The monomer–dimer gas on the medial bow-tie lattice with two types of bond

The infinite medial bow-tie lattice has sites A to E in each cell (r₁,r₂). With a bare letter meaning cell 0, the bonds of type 1 are the translates of A–B, A–C, A–D(0,−1), A–E(0,−1), B–C, B–D, C–E and D–E; those of type 2 are the translates of B–C(−1,0) and D–E(−1,0). Dimers cover bonds, no two sharing a site, with activity 2z on type 1 and z on type 2, where z = 1/4. Bound the pressure p = lim (ln Z)/N per site.

Bounds are rounded outwards (lower ones down, upper ones up). Gaps and percentages come from the printed numbers.

By Heilmann–Lieb the matching polynomial's roots are real, with squares x ≤ 4×6 = 24, as a path continues along bonds of total weight at most 6. So p is the mean of g(x) = ½ ln(1 + (1/4)x), whose derivatives alternate in sign. By Godsil, ⟨xᵏ⟩ counts closed walks of length 2k on the tree of self-avoiding paths, each outward step weighted by its activity over z.

From A, the paths of 1, 2, … steps weigh 8, 40, 176, 960, 4320, and the closed walks of 2, 4, … steps 8, 8² + 4×2×5 = 104, 8³ + 2×8×40 + 4×2×5² + 176 = 1528, then 23944 and 391032.
From B, C, D or E, the paths of 1, 2, … steps weigh 7, 38, 188, 876, 4188, and the closed walks of 2, 4, … steps 7, 7² + 2×6 + 2×2×5 + 6 = 87, 7³ + 2×7×38 + 2×6² + 2×2×5² + 6² + 188 = 1271, then 20007 and 328751.
With two rings of 3 bonds per cell, of total weight 16, the mean first departs from that on the tree of all non-reversing paths at k = 3: 6708/5 − 6×16/5 = 6612/5.

For k = 0, 1, …, the moments mₖ = ⟨xᵏ⟩ begin 1, 36/5, 452/5, 6612/5, 103972/5, 1706036/5, 28797476/5, 496059124/5. The means of (24 − x)xᵏ begin 84/5, 412/5, 4236/5, 54716/5, 789292/5, 12147388/5.

A Gauss, Radau or Lobatto rule replaces the spectrum by a few weighted nodes with the same moments up to order K, fixing none, one or both ends of x's range as nodes. The others are the roots of a polynomial that is orthogonal under the weight which vanishes at those ends. The rule integrates a Hermite interpolant of g, whose remainder has one sign, so rules with a node at 0 give lower bounds and the others upper bounds.
K = 1: Lobatto gives (7/10) g(0) + (3/10) g(24), so p ≥ 0.291.
   Gauss gives g(36/5), so p ≤ 0.515.
K = 2: Radau gives (241/565) g(0) + (324/565) g(113/9), so p ≥ 0.407.
   Radau gives 0.8798 g(103/21) + (241/2005) g(24) ≈ 0.352 + 0.117, so p ≤ 0.469.
K = 3: Lobatto gives 0.3661 g(0) + 0.5842 g(1059/103) + 0.04973 g(24) ≈ 0 + 0.372 + 0.048, so p ≥ 0.420.
   Gauss, from the roots of 241x² − 4197x + 8432, gives 0.6180 g(2.317) + 0.3820 g(15.10) ≈ 0.141 + 0.299, so p ≤ 0.440.
K = 4: Radau, from the roots of 527x² − 11787x + 51200, gives 0.27294 g(0) + 0.45163 g(5.900) + 0.27543 g(16.47) ≈ 0 + 0.2046 + 0.2248, so p ≥ 0.4294.
   Radau, from the roots of 5815x² − 89091x + 143728, gives 0.55810 g(1.8324) + 0.421269 g(13.4885) + 0.02063 g(24) ≈ 0.10524 + 0.31074 + 0.02007, so p ≤ 0.4361.
K = 5: Lobatto, from the roots of 8983x² − 182444x + 682813, gives 0.2470 g(0) + 0.42641 g(4.9481) + 0.31803 g(15.362) + 0.008524 g(24) ≈ 0 + 0.17166 + 0.25077 + 0.00829, so p ≥ 0.4307.
   Gauss, from the roots of 8734x³ − 238567x² + 1601221x − 1512176, gives 0.44325 g(1.1253) + 0.34859 g(8.8982) + 0.20816 g(17.291) ≈ 0.05494 + 0.20406 + 0.17402, so p ≤ 0.4331.

Gaps are relative to the last row's midpoint, p ≈ 0.432, and some odd K are skipped.
K | p ≥ | p ≤ | gap/p
6 | 0.43176 | 0.43260 | 0.19%
7 | 0.43191 | 0.43222 | 0.072%
8 | 0.43204 | 0.43216 | 0.028%
10 | 0.432086 | 0.432103 | 0.0039%
12 | 0.4320920 | 0.4320944 | 0.00056%
13 | 0.43209246 | 0.43209337 | 0.00021%
These rules and 13 exact moments took 0.2 s. The Mayer series begins 9/10 − 113/80 + 551/160 − 25993/2560 ≈ −7.222, with growing terms. At K = 8, knowing only x ≤ 48 gives p ≤ 0.43219, and having no ceiling p ≤ 0.43222, which multiply the gap by 1.3 and 1.5.

The covered share of the sites is ρ = ⟨zx/(1 + zx)⟩. Its derivatives in x alternate too, and the rules without the top node are Padé approximants. These are the first few.
ρ ≤ 36z/(5 + 36z) ≤ 0.6429
ρ ≥ 324z/(45 + 565z) ≥ 0.4348
ρ ≤ (8676z + 42160z²)/(1205 + 20985z + 42160z²) ≤ 0.5288
ρ ≥ (18972z + 186128z²)/(2635 + 58935z + 256000z²) ≥ 0.4907
ρ ≤ (314424z + 4640644z² + 7560880z³)/(43670 + 1192835z + 8006105z² + 7560880z³) ≤ 0.5069
K = 13 gives 0.502072 ≤ ρ ≤ 0.502084. The Bethe approximation, which ignores rings, gives p ≈ 0.4336, and that lies 0.35% of p above the upper bound.